Ising star of four spins with a mode that stretches one bond

With Pauli matrices X, Y, Z, and no cut-off on the quanta, whose energy is the unit,
H = h + a†a + gV(a + a†), g = 2,
h = 0.5(X₁ + X₂ + X₃ + X₄) − 0.25(Z₁Z₂ + Z₁Z₃ + Z₁Z₄),
V = Z₁Z₃.
Enclose the lowest energy E.

Bounds are rounded outwards (lower ones down, upper ones up). Gaps come from the printed numbers.

h has the lowest level −2.095. With |A|² = A†A, dropping |a + gV|² leaves h − 4V² ≥ −6.096, where
V² = 1.
The bound ignores the commutators
C = [h, V] = −i(Y₁Z₃ + Z₁Y₃),
D = [V, C] = −2(X₁ + X₃),
C†C = 2 + 2X₁X₃.

Eigenstates have ⟨[H, Va]⟩ = ⟨(C − V)a − gV²⟩ = 0. Adding cg times this and its adjoint turns the square into |a + g(1 − c)V − gcC|², and leaves h − g²[(1 + c²)V² − c(1 − c)D + c²C†C]. Its lowest level, a lower bound on E for any c, is at least −5.815 at c = 0.02, −5.692 at 0.03, −5.499 at 0.05, −5.788 at 0.1 and −6.574 at 0.15 (near the best of eleven values tried, 10 ms in all). For c = 0.05 the operator is
h − 4.01V² + 0.19D − 0.01C†C = −4.03 + 0.12(X₁ + X₃) + 0.5(X₂ + X₄) − 0.25(Z₁Z₂ + Z₁Z₃ + Z₁Z₄) − 0.02X₁X₃.

The adiabatic bound works with the coordinate q = (a + a†)/2 instead. The zero-point energy of an oscillator of frequency κ gives a†a ≥ (1 − κ²)q² − (1 − κ)/2, and what is left can be minimized at each q. The lowest level of h + 4qV is concave in q, so it lies above its chords, and its slope is at most 4 in size. At q = −2.4, −2, …, 2.4 it is at least −11.014, −9.423, −7.836, −6.257, −4.696, −3.196, −2.096, −2.767, −4.217, −5.766, −7.341, −8.926, −10.516. With κ = 0.05 the worst piece is −1.488 + 3.9675q + 0.9975q² − 0.475, at q ≈ −1.989, so E ≥ −5.909. A finer and wider grid gives −5.908 at κ = 0.05, and a coherent state at q = −2 gives E ≤ −5.422.

Ritz gives −3.186 with 1 quantum, −3.942 with 2, −4.823 with 4, −5.367 with 8 and −5.4260943 with 16. From below, E ≥ x if every 16×16 pivot Fₙ = h + n − x − (n + 1)g²VFₙ₊₁⁻¹V is positive, where a completed square shows Fₙ ≥ n/2 for large n. With that and Ritz at 37 quanta, E is in [−5.4261044, −5.4261043] (70 ms). Relative to the shift from h's level (≈ 3.33) the gaps are 20% (square), 2.2% (commutator) and 14% (adiabatic).

uncertified means | h | D | C†C
lowest level at c = 0 | −2.10 | 3.75 | 3.87
at c = 0.05 | −1.92 | 2.47 | 3.69
Ritz state, with ⟨a†a⟩ ≈ 3.9 | −1.48 | 0.47 | 3.64

As g varies, with the lower bounds on the left:
g | square | commutator (c) | adiabatic (κ) | E | coherent state
0.5 | −2.346 | −2.245 (0.2) | −2.357 (0.65) | [−2.198, −2.197] | −2.124
1 | −3.096 | −2.725 (0.2) | −2.997 (0.25) | [−2.632, −2.631] | −2.565
1.5 | −4.346 | −3.779 (0.1) | −4.185 (0.1) | [−3.725, −3.724] | −3.711
2 | −6.096 | −5.499 (0.05) | −5.908 (0.05) | [−5.427, −5.426] | −5.422
3 | −11.096 | −10.410 (0.03) | −10.891 (0.05) | [−10.394, −10.393] | −10.392
4 | −18.096 | −17.491 (0.02) | −17.882 (0) | [−17.383, −17.382] | −17.381